An electron in a layer with a Coulomb-like wall potential, a magnetic field and a Robin wall: local-energy bounds

In effective atomic units, H = −½ d²/dz² − 0.5/z + 0.03125z² acts in the 1D continuum region 0 < z < 4, with ψ = 0 at z = 0 and ∂ψ/∂z = −0.25ψ at z = 4. A magnetic field B = 0.25 lies in the plane of the walls, and the momentum along them centres its parabola at z = 0. Bound E, the lowest level, from both sides.

Bounds are rounded outwards (lower ones down, upper ones up). Gaps come from the printed numbers.

Put z = 4x and write ψ = f(x). On 0 < x < 1,
  Hf = [−x f″ − (4 − 16x³)f]/(32x).
The boundary conditions are f(0) = 0 and f′(1) = −f(1). If f > 0 inside, E lies between the extremes of the local energy e = Hf/f (Barta). For e to stay finite, f needs f″(0) = −4f′(0).

For f = a₀ + a₁x + a₂x² + a₃x³ that means a₀ = 0, 2a₁ + a₂ = 0 and a₀ + 2a₁ + 3a₂ + 4a₃ = 0, so f = x − 2x² + x³ = x(1 − 2x + x²). It has a multiple zero at an end, and gives no two-sided bound.

Degree 4 allows:
  f = x(15 − 30x + 20x² − 4x³) = 15x − 30x² + 20x³ − 4x⁴,
  f′ = 15 − 60x + 60x² − 16x³,
  f″ = −60 + 120x − 48x²,
  32x·Hf = −32x³ + 256x⁴ − 480x⁵ + 320x⁶ − 64x⁷,
  e = (−x + 8x² − 15x³ + 10x⁴ − 2x⁵)/(15 − 30x + 20x² − 4x³).
Expand both polynomials in x^j(1 − x)^(5 − j):
j | numerator | denominator | ratio
0 | 0 | 15 | 0.000
1 | −1 | 45 | −0.022
2 | 4 | 50 | 0.080
3 | 3 | 26 | 0.115
4 | 0 | 7 | 0.000
5 | 0 | 1 | 0.000
The denominators are positive, so f has no other zero and e is a weighted mean of the ratios. Rows 1 and 3, rounded outwards, prove −0.023 ≤ E ≤ 0.116. Subdivision sharpens that to −0.003 ≤ E ≤ 0.058, with e least near x = 0.09.

Degree 9 does better:
  f = x(175 − 350x + 208x² − 50x³ + 170x⁴ − 277x⁵ + 186x⁶ − 59x⁷ + 8x⁸) = 175x − 350x² + 208x³ − 50x⁴ + 170x⁵ − 277x⁶ + 186x⁷ − 59x⁸ + 8x⁹,
  f′ = 175 − 700x + 624x² − 200x³ + 850x⁴ − 1662x⁵ + 1302x⁶ − 472x⁷ + 72x⁸,
  f″ = −700 + 1248x − 600x² + 3400x³ − 8310x⁴ + 7812x⁵ − 3304x⁶ + 576x⁷,
  32x·Hf = 152x² − 232x³ − 400x⁴ + 2030x⁵ − 3376x⁶ + 1760x⁷ + 2380x⁸ − 4464x⁹ + 2976x¹⁰ − 944x¹¹ + 128x¹²,
  e = (76 − 116x − 200x² + 1015x³ − 1688x⁴ + 880x⁵ + 1190x⁶ − 2232x⁷ + 1488x⁸ − 472x⁹ + 64x¹⁰)/(2800 − 5600x + 3328x² − 800x³ + 2720x⁴ − 4432x⁵ + 2976x⁶ − 944x⁷ + 128x⁸).
Expand both polynomials in x^j(1 − x)^(10 − j):
j | numerator | denominator | ratio
0 | 76 | 2800 | 0.02714
1 | 644 | 22400 | 0.02875
2 | 2176 | 78928 | 0.02757
3 | 4359 | 160224 | 0.02721
4 | 6033 | 207904 | 0.02902
5 | 5403 | 181456 | 0.02978
6 | 3139 | 108976 | 0.02880
7 | 1269 | 45008 | 0.02819
8 | 371 | 12416 | 0.02988
9 | 61 | 2112 | 0.02888
10 | 5 | 176 | 0.02841
Rows 0 and 8, rounded outwards, prove 0.02714 ≤ E ≤ 0.02989. Subdivision sharpens that to 0.02714 ≤ E ≤ 0.02901, with e least at x = 0.

The next level is Δ ≈ 0.597 higher. Polynomials fitted to flatten e about a numerical solution's energy, checked exactly, give:
degree | lower | upper | gap/Δ | seconds
5 | 0.009 | 0.047 | 0.064 | 0.007
7 | 0.0265 | 0.0303 | 0.0064 | 0.01
9 | 0.02835 | 0.02850 | 2.5e-4 | 0.02
11 | 0.0284163 | 0.0284200 | 6.2e-6 | 0.02
14 | 0.0284181169 | 0.0284181219 | 8.4e-9 | 0.02

At E ≈ 0.02842 the eigenfunction's series begins x − 2x² + 1.18x³ − 0.242x⁴ + 0.795x⁵, and f/175 begins x − 2x² + 1.19x³ − 0.286x⁴ + 0.971x⁵. The printed f of degree 9 has ⟨z⟩ ≈ 1.837, against 1.836 for the eigenfunction (both uncertified). Its bounds are 0.0031 Δ apart, while its mean energy is only 3.9e-7 Δ above E (from unrounded values).

Local-energy bounds on the same level as the outer wall moves:
outer wall's z | lower | upper
2.8 | −0.00264 | −0.00263
3.6 | 0.01770 | 0.01771
4 | 0.02841 | 0.02842
5.2 | 0.04320 | 0.04321
The level crosses zero between z = 2.8 and 3.6.
Enlarging the cavity from 2.8 to 3.6 raises the level, which couldn't happen with ψ = 0 on that wall.